Which excitation classes a density-matrix bound needs: thioformamide (H₂NCHS), (8e, 7o)

The model geometry is planar Cs, with these bond lengths in Å: C–N 1.34; C–S 1.64; N–H1 1.01; N–H2 1.01; C–H3 1.10. Angles: S–C–N 126°, H1–N–C 122°, H2–N–C 119°, H3–C–N 112°. Dihedral: H1–N–C–S 180°. H is the Coulomb Hamiltonian of 8 electrons in the 7 natural orbitals of a ¹A′ CASSCF/def2-SVP solution, with 12 inner orbitals (11 a′, 1 a″) kept full. This finite model is defined by its integrals in double precision, and its lower bounds say nothing about the continuum.

Orbitals (Cs labels; main atomic weights; outer means beyond the valence shells):
1 (a″): π(C–S); S 3p 66%, C 2p 32%
2 (a′): σ(N–H); H1/H2 1s 36%, N 2p 32%, N 2s 29%
3 (a′): σ(N–H); N 2p 61%, H1 1s 19%
4 (a″): mixed π; N 2p 82%, S 3p 9%
5 (a″): partly outer N p
6 (a′): σ*(N–H); H1 1s 30%, H2 1s 27%, N 2s 19%
7 (a′): σ*(N–H); N 2p 32%, H2 1s 30%, H1 1s 27%, non-valence 10%

The determinant Φ with occupations |2222000⟩ lies at −491.3883 hartree. E is H's lowest singlet eigenvalue, in millihartree (mEh) from there, and −E will be called the correlation energy. If operators are sorted by whether each index is filled or empty in Φ, which classes tighten the lower bound?

Energy bounds are rounded outwards (lower ones down, upper ones up). The gaps and percentages that follow come from the printed numbers.

⟨H⟩ is linear in the one- and two-electron density matrices (the moments), so its minimum under conditions that every state obeys is a lower bound, here certified in interval arithmetic. The minimizing moments are called the optimum. With annihilators a, occupations n = a†a and their total N, ⟨B†B⟩ ≥ 0 for any linear combination B of monomials aa (D), a†a† (Q) or a†a (G). For aaa (T1) or a†aa (T2), the three-electron terms cancel in ⟨B†B + BB†⟩ ≥ 0. The moments are spin-invariant, and obey the sum rules ⟨X(N − 8)⟩ = ⟨XS_z⟩ = 0 for X = 1 or a†a.

Full CI (254 ¹A′ functions) gives a state Ψ with the leading weights |2222000⟩ 0.966, |2220200⟩ 0.0077, |2112011⟩ 0.0063, |2121110⟩ 0.0048, |2211101⟩ 0.0048, |2202002⟩ 0.0036 and occupations 1.999, 1.981, 1.979, 1.974, 0.027, 0.021, 0.020. Ψ proves E ≤ −74.8148 and is numerically exact, so a lower bound's gap to that is its own slack. DQG gives E ≥ −78.60 in 0.2 s, a gap of 3.7852 mEh, or 5.1% of the correlation energy.

Write o for an annihilator on the filled orbitals 1, 2, 3 and 4, and v for one on the empty 5, 6 and 7. The column Φ has ⟨B†B⟩, or ⟨B†B + BB†⟩, in Φ for a monomial B on distinct spin orbitals. Moments are uncertified. Barring one class of monomials from the B of DQG gives:
class | monomials | Φ | E ≥ without it | factor on the gap
oo (D) | C(8,2) = 28 | 1 | −81.12 | ×1.67
ov (D) | 8×6 = 48 | 0 | −78.66 | ×1.02
vv (D) | C(6,2) = 15 | 0 | −81.13 | ×1.67
o†o† (Q) | C(8,2) = 28 | 0 | −82.85 | ×2.12
o†v† (Q) | 8×6 = 48 | 0 | −80.13 | ×1.40
v†v† (Q) | C(6,2) = 15 | 1 | −82.34 | ×1.99
o†o (G) | 8×8 = 64 | 0 | −85.67 | ×2.87
o†v (G) | 8×6 = 48 | 0 | −369 | ×77.7
v†o (G) | 6×8 = 48 | 1 | −367 | ×77.2
v†v (G) | 6×6 = 36 | 0 | −86.47 | ×3.08

Without vv, the optimum violates D, for example on orbitals 4 [mixed π], 5 [partly outer N p] and 7 [σ*(N–H)]. Take B₁ = a₄↓a₄↑, B₂ = a₅↓a₅↑ and B₃ = a₇↓a₇↑.
rounded mean of | Ψ | optimum
B₁†B₁ = n₄↑n₄↓ | 0.982 | 0.982
B₂†B₂ = n₅↑n₅↓ | 0.009 | 0.009
B₃†B₃ = n₇↑n₇↓ | 0.004 | 0.003
B₁†B₂ = a†₄↑a†₄↓a₅↓a₅↑ | −0.089 | −0.097
B₁†B₃ = a†₄↑a†₄↓a₇↓a₇↑ | −0.007 | −0.023
B₂†B₃ = a†₅↑a†₅↓a₇↓a₇↑ | 0.001 | −0.006
For B = B₁ + 6B₂ + 5B₃, the last column gives ⟨B†B⟩ = 0.982 + 36×0.009 + 25×0.003 − 12×0.097 − 10×0.023 − 60×0.006 = −0.373, against 0.328 in Ψ.

Without o†o†, the optimum violates Q, for example on orbitals 2 [σ(N–H)] and 6 [σ*(N–H)]. Take B₁ = a†₆↑a†₆↓ and B₂ = a†₂↑a†₂↓.
rounded mean of | Ψ | optimum
B₁†B₁ = (1−n₆↑)(1−n₆↓) = 1 − n₆↑ − n₆↓ + n₆↑n₆↓ | 0.984 | 0.986
B₂†B₂ = (1−n₂↑)(1−n₂↓) = 1 − n₂↑ − n₂↓ + n₂↑n₂↓ | 0.004 | 0.000
B₁†B₂ = a₆↓a₆↑a†₂↑a†₂↓ = a†₂↑a†₂↓a₆↓a₆↑ | −0.058 | −0.070
In the last column B₂ has a mean square of about zero, which by Cauchy–Schwarz leaves no room for such a cross term. For B = B₁ + 9B₂, ⟨B†B⟩ = 0.986 + 81×0.000 − 18×0.070 = −0.274, against 0.264 in Ψ.

Without o†v, the optimum violates G, for example on orbitals 2, 3 [σ(N–H)] and 6, 7 [σ*(N–H)]. Take B₁ = a†₇↑a₃↑, B₂ = a†₂↑a₆↑ and B₃ = a†₂↓a₆↓.
rounded mean of | Ψ | optimum
B₁†B₁ = n₃↑(1−n₇↑) = n₃↑ − n₃↑n₇↑ | 0.988 | 0.941
B₂†B₂ = (1−n₂↑)n₆↑ = n₆↑ − n₂↑n₆↑ | 0.008 | 0.059
B₃†B₃ = (1−n₂↓)n₆↓ = n₆↓ − n₂↓n₆↓ | 0.008 | 0.059
B₁†B₂ = a†₃↑a₇↑a†₂↑a₆↑ = a†₂↑a†₃↑a₇↑a₆↑ | −0.017 | −0.235
B₁†B₃ = a†₃↑a₇↑a†₂↓a₆↓ = a†₂↓a†₃↑a₇↑a₆↓ | −0.046 | −0.235
B₂†B₃ = a†₆↑a₂↑a†₂↓a₆↓ = −a†₂↓a†₆↑a₆↓a₂↑ | 0.003 | 0.000
For B = B₁ + 2B₂ + 2B₃, the last column gives ⟨B†B⟩ = 0.941 + 4×0.059 + 4×0.059 − 4×0.235 − 4×0.235 + 8×0.000 = −0.467, against 0.824 in Ψ.

Now add one three-index class to DQG. An eigenvalue is the least value of a condition's mean square over B with coefficients of norm 1, here at the DQG optimum (– if above −10⁻⁵).
class | monomials | Φ | eigenvalue | E ≥ | gap closed
ooo (T1) | C(8,3) = 56 | 1 | – | −78.60 | 0%
oov (T1) | C(8,2)×6 = 168 | 0 | −0.0038 | −77.46 | 30%
ovv (T1) | 8×C(6,2) = 120 | 0 | −0.0038 | −77.52 | 29%
vvv (T1) | C(6,3) = 20 | 1 | – | −78.60 | 0%
o†oo (T2) | 8×C(8,2) = 224 | 0 | −0.00004 | −78.60 | 0%
o†ov (T2) | 8×8×6 = 384 | 0 | −0.0022 | −76.751 | 49%
o†vv (T2) | 8×C(6,2) = 120 | 1 | – | −78.60 | 0%
v†oo (T2) | 6×C(8,2) = 168 | 1 | – | −78.60 | 0%
v†ov (T2) | 6×8×6 = 288 | 0 | −0.0021 | −77.26 | 35%
v†vv (T2) | 6×C(6,2) = 90 | 0 | – | −78.60 | 0%

Within o†ov, the DQG optimum violates T2, for example on orbitals 2, 3 [σ(N–H)] and 6, 7 [σ*(N–H)]. Take B₁ = a†₃↓a₆↑a₃↑ and B₂ = a†₂↓a₇↑a₃↑ (braces are anticommutators).
rounded mean of | Ψ | DQG
{B₁†, B₁} = n₃↑(1−n₃↓)n₆↑ + (1−n₃↑)n₃↓(1−n₆↑) = n₃↓ − n₃↑n₃↓ + n₃↑n₆↑ − n₃↓n₆↑ | 0.0066 | 0.0037
{B₂†, B₂} = (1−n₂↓)n₃↑n₇↑ + n₂↓(1−n₃↑)(1−n₇↑) | 0.0017 | −0.0006
{B₁†, B₂} = −[n₃↑ + (1−n₃↑)]a†₂↓a†₆↑a₇↑a₃↓ = −a†₂↓a†₆↑a₇↑a₃↓ | 0.0024 | 0.0030
The last column's −0.0006 for B₂ is already impossible, and the cross term makes it worse. For B = B₁ − B₂, ⟨B†B + BB†⟩ = 0.0037 − 0.0006 − 2×0.0030 = −0.0029, against 0.0035 in Ψ. Alone, this 2×2 block gives E ≥ −78.49, closing 2.9% of the gap.

Two classes in the same B also bring their cross terms. The best six of the 21 pairs within T1 or T2:
pair | their separate shares | E ≥ | gap closed
o†ov with v†oo | 49% and 0% | −76.248 | 62%
o†ov with v†vv | 49% and 0% | −76.259 | 62%
o†oo with v†ov | 0% and 35% | −76.262 | 62%
o†ov with v†ov | 49% and 35% | −76.367 | 59%
ooo with ovv | 0% and 29% | −76.653 | 51%
o†oo with o†ov | 0% and 49% | −76.681 | 51%

Across o†ov and v†oo, the DQG optimum violates T2, for example on orbitals 2, 3 [σ(N–H)] and 6 [σ*(N–H)]. Take B₁ = a†₆↓a₃↑a₂↑ and B₂ = a†₃↓a₆↑a₂↑.
rounded mean of | Ψ | DQG
{B₁†, B₁} = n₂↑n₃↑(1−n₆↓) + (1−n₂↑)(1−n₃↑)n₆↓ = n₆↓ + n₂↑n₃↑ − n₂↑n₆↓ − n₃↑n₆↓ | 0.9777 | 0.9810
{B₂†, B₂} = n₂↑(1−n₃↓)n₆↑ + (1−n₂↑)n₃↓(1−n₆↑) | 0.0020 | 0.0011
{B₁†, B₂} = −[n₂↑ + (1−n₂↑)]a†₃↑a†₃↓a₆↓a₆↑ = −a†₃↑a†₃↓a₆↓a₆↑ | 0.0335 | 0.0427
In the last column the cross term's size exceeds the Cauchy–Schwarz limit √(0.9810×0.0011) = 0.0328. For B = B₁ − 17B₂, ⟨B†B + BB†⟩ = 0.9810 + 289×0.0011 − 34×0.0427 = −0.1529, against 0.4167 in Ψ. Alone, this 2×2 block gives E ≥ −78.57, closing 0.8% of the gap.

Across o†ov and v†vv, the DQG optimum violates T2, for example on orbitals 2, 3 [σ(N–H)], 4 [mixed π], 5 [partly outer N p] and 6, 7 [σ*(N–H)]. Take B₁ = a†₅↓a₆↓a₆↑, B₂ = a†₄↓a₆↑a₂↓ and B₃ = a†₄↓a₇↑a₃↓, with {B₁†, B₃} = 0.
rounded mean of | Ψ | DQG
{B₁†, B₁} = (1−n₅↓)n₆↑n₆↓ + n₅↓(1−n₆↑)(1−n₆↓) = n₅↓ − n₅↓n₆↑ − n₅↓n₆↓ + n₆↑n₆↓ | 0.0157 | 0.0154
{B₂†, B₂} = n₂↓(1−n₄↓)n₆↑ + (1−n₂↓)n₄↓(1−n₆↑) | 0.0063 | 0.0052
{B₃†, B₃} = n₃↓(1−n₄↓)n₇↑ + (1−n₃↓)n₄↓(1−n₇↑) | 0.0066 | 0.0033
{B₁†, B₂} = −[n₆↑ + (1−n₆↑)]a†₄↓a†₆↓a₅↓a₂↓ = −a†₄↓a†₆↓a₅↓a₂↓ | −0.0082 | −0.0091
{B₂†, B₃} = [(1−n₄↓) + n₄↓]a†₂↓a†₆↑a₇↑a₃↓ = a†₂↓a†₆↑a₇↑a₃↓ | −0.0024 | −0.0030
For B = B₁ + 2B₂ + B₃, the last column gives ⟨B†B + BB†⟩ = 0.0154 + 4×0.0052 + 0.0033 − 4×0.0091 − 4×0.0030 = −0.0089, against 0.0051 in Ψ. Alone, this 3×3 block gives E ≥ −78.49, closing 2.9% of the gap.

From the best pair, classes are added according to the eigenvalue that they expose at the last optimum.
added | eigenvalue | spin-adapted operators | E ≥ | gap over −E | DQG gap closed | seconds
o†ov, v†oo | −0.0028 | 210 | −76.248 | 1.9% | 62% | 0.5
v†vv | −0.00070 | 246 | −75.737 | 1.2% | 76% | 1.0
v†ov | −0.00056 | 354 | −75.310 | 0.66% | 87% | 1.9
o†oo | −0.00017 | 442 | −75.065 | 0.33% | 93% | 3.1
o†vv | −0.00002 | 490 | −74.9873 | 0.23% | 95% | 3.8
ooo, oov, ovv, vvv | not calculated | 637 | −74.9873 | 0.23% | 95% | 4.2

With 33% of the operators, o†ov and v†oo bring 65% of what all of T1 and T2 bring.